The quadrupole moment Θ_zz of BrCl from density matrices under an energy cap

BrCl has a bond of 2.17 Å, with z pointing from Br to Cl. Ĥ is the Coulomb Hamiltonian of 10 electrons (42 more are frozen) in 8 orbitals: 12σ² 5π⁴ 6π⁴ of Hartree–Fock (RHF) in cc-pVTZ, and the span of their 3 most occupied MP2 natural virtuals. Its rounded integrals define a finite-basis problem, not the continuum one. Energies are in mEh, with totals counted from E(RHF) = −3031.957 Eh. The Fock levels are 12σ −559 (54% on Cl), 5π −535 (67% on Cl), 6π −424 (66% on Br), 13σ 83 (55% on Br) and 7π 521. Percentages are uncertified weights of orbitals on atoms and, below, of vectors in excitations i → a of the RHF determinant (only the largest are listed).

ψ is the lowest of 326 ¹A₁ states (in C₂v), and A is the quadrupole moment Θ_zz, ½Σq(3z² − r²) over all charges q, about the centre of nuclear charge (in ea₀²). Operators are projected on these states. Enclose ⟨A⟩ in ψ by semidefinite programs over the 337 elements of the one- and two-electron density matrices, given the electron number N, the spin S and an upper bound U on the energy. Bounds are rounded outwards. Widths are taken from the printed bounds; other table entries, intermediate steps and diagnostics use unrounded values.

The one-electron matrix of A has the rounded eigenvalues −9.49 (×2), −9.26, −4.28, −2.89 (×2), 0.21 (×2), and the nuclei and frozen electrons add 47.46. Filling the unrounded ones from either end with 5 pairs gives A₋ = −23.4 ≤ A ≤ A₊ = 28.2. Shell by shell, RHF gives 47.456 (nuclei and frozen electrons) − 2×7.141 (12σ) − 4×4.059 (5π) − 4×3.526 (6π) ≈ 2.83. Every state has ⟨O†O⟩ ≥ 0 for O ~ aa (D), a†a† (Q) and a†a (G), and ⟨O†O + OO†⟩ ≥ 0 for aaa (T1) and a†aa (T2). For O ~ a†a that keep its spin and spatial symmetry, the eigenstate ψ also obeys 7 Brillouin equations ⟨[Ĥ, O]⟩ = 0 (B) and, being the lowest, stability, ⟨[O†, [Ĥ, O]]⟩ ≥ 0 (St). So ⟨A⟩ lies between the extremes of A over all density matrices that pass these tests and have ⟨Ĥ⟩ ≤ U; no gap is needed. With U = −48.65, from full CI, verified dual solutions give these intervals, whose widths are in units of 0.293, the distance from RHF's 2.832 to the uncertified true 3.125:
conditions | largest block | seconds | energy ≥ | ⟨A⟩ | width
D and occupations ≤ 2 | 15 | 0.51 | −4541 | [−23.4, 25.1] | 170
DQ | 15 | 0.65 | −223 | [−2.7, 11.4] | 48
DQG | 22 | 1.4 | −55.4 | [1.7, 4.5] | 9.6
DQG + B | 22 | 1.3 | −55.4 | [2.86, 3.32] | 1.6
DQG + T1 + T2 | 144 | 30 | −48.84 | [2.89, 3.36] | 1.6
DQG + T1 + T2 + B | 144 | 30 | −48.84 | [3.092, 3.154] | 0.21

B removes 84% of the DQG width. It cannot raise the energy bound, since the relaxed set is closed under orbital rotations. T1 and T2 take the distance from that bound to U from 6.75 to 0.19, for which a square-root law predicts a width of 2.8×√(0.19/6.75) ≈ 0.47; it is 0.47. Keeping occupations between 0 and 2, DQG + B gives [2.82, 3.36] without D, [2.2, 3.5] without Q and [0.0, 7.3] without G.

On states of this N and S, with the squares O†O sorted by O's spin, the DQG certificates read, with rounded multipliers, A − 1.7 ⪰ 0.102(U − Ĥ) + squares, whose mean in ψ includes 64% from singlet G, 16% from triplet G and 12% from singlet Q; and 4.5 − A ⪰ 0.101(U − Ĥ) + squares, whose mean in ψ includes 68% from singlet G, 16% from triplet G and 8.5% from singlet Q. DQG's extreme one-electron density matrices (uncertified) differ most in:
element | of A | at the minimum | in ψ | at the maximum
5π–7π | 3.74 | −0.051 | 0.017 | 0.089
12σ–13σ | 2.46 | −0.048 | 0.005 | 0.055
6π–7π | 1.08 | −0.016 | −0.006 | 0.005
7π (one orbital) | −4.58 | 0.018 | 0.015 | 0.023
The minimum has |⟨[Ĥ, O]⟩| = 140 for the rotation of 5π into 7π, and a violated doublet T2 condition, led by a†(7π) a(7π) a(12σ). The maximum has |⟨[Ĥ, O]⟩| = 140 for the rotation of 5π into 7π, and a violated doublet T2 condition, led by a†(7π) a(7π) a(12σ).

Looser caps give these intervals, beside the extremes over genuine states under the same cap:
cap U | all ¹A₁ states (uncertified) | DQG | DQG + B | DQG + B + St
none | – | [−23.4, 28.2] | [−16.7, 21.9] | [−9.9, 10.8]
0 (RHF) | [−0.6, 6.8] | [−0.9, 7.1] | [1.9, 3.8] | [1.9, 3.8]
−47.1 (CISD) | [2.5, 3.8] | [1.5, 4.7] | [2.83, 3.35] | [2.83, 3.35]
−48.65 (full CI) | [3.07, 3.18] | [1.7, 4.5] | [2.86, 3.32] | [2.86, 3.32]

Under the RHF and CISD caps, DQG + B gives a narrower interval than perfect knowledge of which density matrices belong to states would. With no cap, B and St leave 40% of DQG's interval, and B alone 75%. The RHF value, 2.8325, is first excluded by DQG + B, and DQG + T1 + T2 + B proves that correlation in this space raises ⟨A⟩ by 0.259 to 0.322 ea₀². ⟨A⟩ is positive, as DQG is the first to prove.